Quantum Max Cut on a graph with 6 vertices and 9 edges, with weights

On 6 qubits, hᵢⱼ = (1 − SWAPᵢⱼ)/2 projects on a singlet. Bound the top eigenvalue λ of Σ w hᵢⱼ over the 9 edges:
w = 3 on 1–2, 2–5
w = 2 on 2–3, 3–4, 4–5, 4–6
w = 1 on 2–4, 2–6, 5–6

Bounds are rounded outwards (lower ones down, upper ones up). Percentages come from the printed bounds, and the share of λ that the matching achieves is rounded down.

Any state's score bounds λ from below. A maximum cut, {1,3,5,6} | {2,4}, misses 2–4, 5–6, and scores 15/2 as a product state. Singlets on the matching 1–2, 3–4, 5–6 leave 1/4 on the other edges, and score 6 + 11/4 = 8.75.

From above, a star of d edges has Σh ≤ (d+1)/2, so the positive parts of 2⟨h⟩ − 1 form a fractional matching. Its dual, yᵢ + yⱼ ≥ w with y = 3 on {2}, 2 on {4} and 1 on {5} (0 elsewhere), gives λ ≤ (17 + 6)/2 = 11.5.

Squares of Hermitian operators are nonnegative, and expand by h² = h and {hᵢⱼ, hᵢₖ} = (hᵢⱼ + hᵢₖ − hⱼₖ)/2.
  (10 − 6h₁₂ − 3h₂₃ − 5h₂₅ − h₂₆)² = 100 − 57h₁₂ − 33h₂₃ − 50h₂₅ − 12h₂₆ − 9h₁₃ − 15h₁₅ − 3h₁₆ − 7.5h₃₅ − 1.5h₃₆ − 2.5h₅₆, weight 12
  (7 − 2h₂₄ − 4h₃₄ − 3(h₄₅ + h₄₆))² = 49 − 14h₂₄ − 24h₃₄ − 19.5(h₄₅ + h₄₆) − 4h₂₃ − 3(h₂₅ + h₂₆) − 6(h₃₅ + h₃₆) − 4.5h₅₆, weight 4
  (9 − 2h₂₄ − 5h₃₄ − 4(h₄₅ + h₄₆))² = 81 − 19h₂₄ − 40h₃₄ − 34(h₄₅ + h₄₆) − 5h₂₃ − 4(h₂₅ + h₂₆) − 10(h₃₅ + h₃₆) − 8h₅₆, weight 9
  (3 − 2(h₂₅ + h₂₆ + h₅₆))² = 9 − 6(h₂₅ + h₂₆ + h₅₆), weight 6
  (3 − 2(h₄₅ + h₄₆ + h₅₆))² = 9 − 6(h₄₅ + h₄₆ + h₅₆), weight 12
The weighted sum is ≥ 0, with constant 12×100 + 4×49 + 9×81 + 6×9 + 12×9 = 2287. Dropping non-edges, each coefficient of −h should reach 228w:
  1–2: 12×57 = 684
  2–3: 12×33 + 4×4 + 9×5 = 457
  2–4: 4×14 + 9×19 = 227, short by 1
  2–5: 12×50 + 4×3 + 9×4 + 6×6 = 684
  2–6: 12×12 + 4×3 + 9×4 + 6×6 = 228
  3–4: 4×24 + 9×40 = 456
  4–5: 4×19.5 + 9×34 + 12×6 = 456
  4–6: 4×19.5 + 9×34 + 12×6 = 456
  5–6: 12×2.5 + 4×4.5 + 9×8 + 6×6 + 12×6 = 228
Since h ≤ 1, λ ≤ (2287 + 1)/228 < 10.0351.

Diagonalization certifies 9.79537 ≤ λ ≤ 9.79538. Measured from the lower end, the stars are 17% off and these squares 2.4%. At level k of a hierarchy, a semidefinite program finds the best sum of squares of degree-k polynomials in Paulis or swaps:
  Pauli level 1 (15 moments): λ ≤ 14.0001, 43% off
  swap level 1 (60 moments): λ ≤ 9.8133, 0.18% off
  Pauli level 2 (60 moments): λ ≤ 9.7980, 0.027% off
  swap level 2 (75 moments, 0.2 s): λ ≤ 9.79538, <0.001% off

Uncertified ⟨h⟩ at swap level 1 (in brackets, the top eigenstate): 0.72 (0.72) on 1–2, 0.54 (0.54) on 2–3, 0.07 (0.07) on 2–4, 0.70 (0.69) on 2–5, 0.42 (0.43) on 2–6, 0.68 (0.67) on 3–4, 0.59 (0.59) on 4–5, 0.70 (0.72) on 4–6, 0.04 (0.03) on 5–6.

Total spin 3 scores 0. For each lower total spin S, the top eigenvalue, and its bound from swap level 1 with ⟨hS²⟩ = S(S+1)⟨h⟩ imposed:
  S = 2, irrep [5,1], dimension 6 − 1 = 5: x/2 ≈ 6.392, where x⁴ − 25x³ + 203x² − 655x + 720 = 0; bound 6.392
  S = 1, irrep [4,2], dimension 15 − 6 = 9: 9.795; bound 9.807
  S = 0, irrep [3,3], dimension 20 − 15 = 5: x/2 ≈ 9.229, where x⁴ − 52x³ + 980x² − 7912x + 23088 = 0; bound 9.230
Only S = 1 has a bound reaching λ.

By the printed squares alone, the matching achieves 8.75/10.0351 ≥ 87.1% of λ.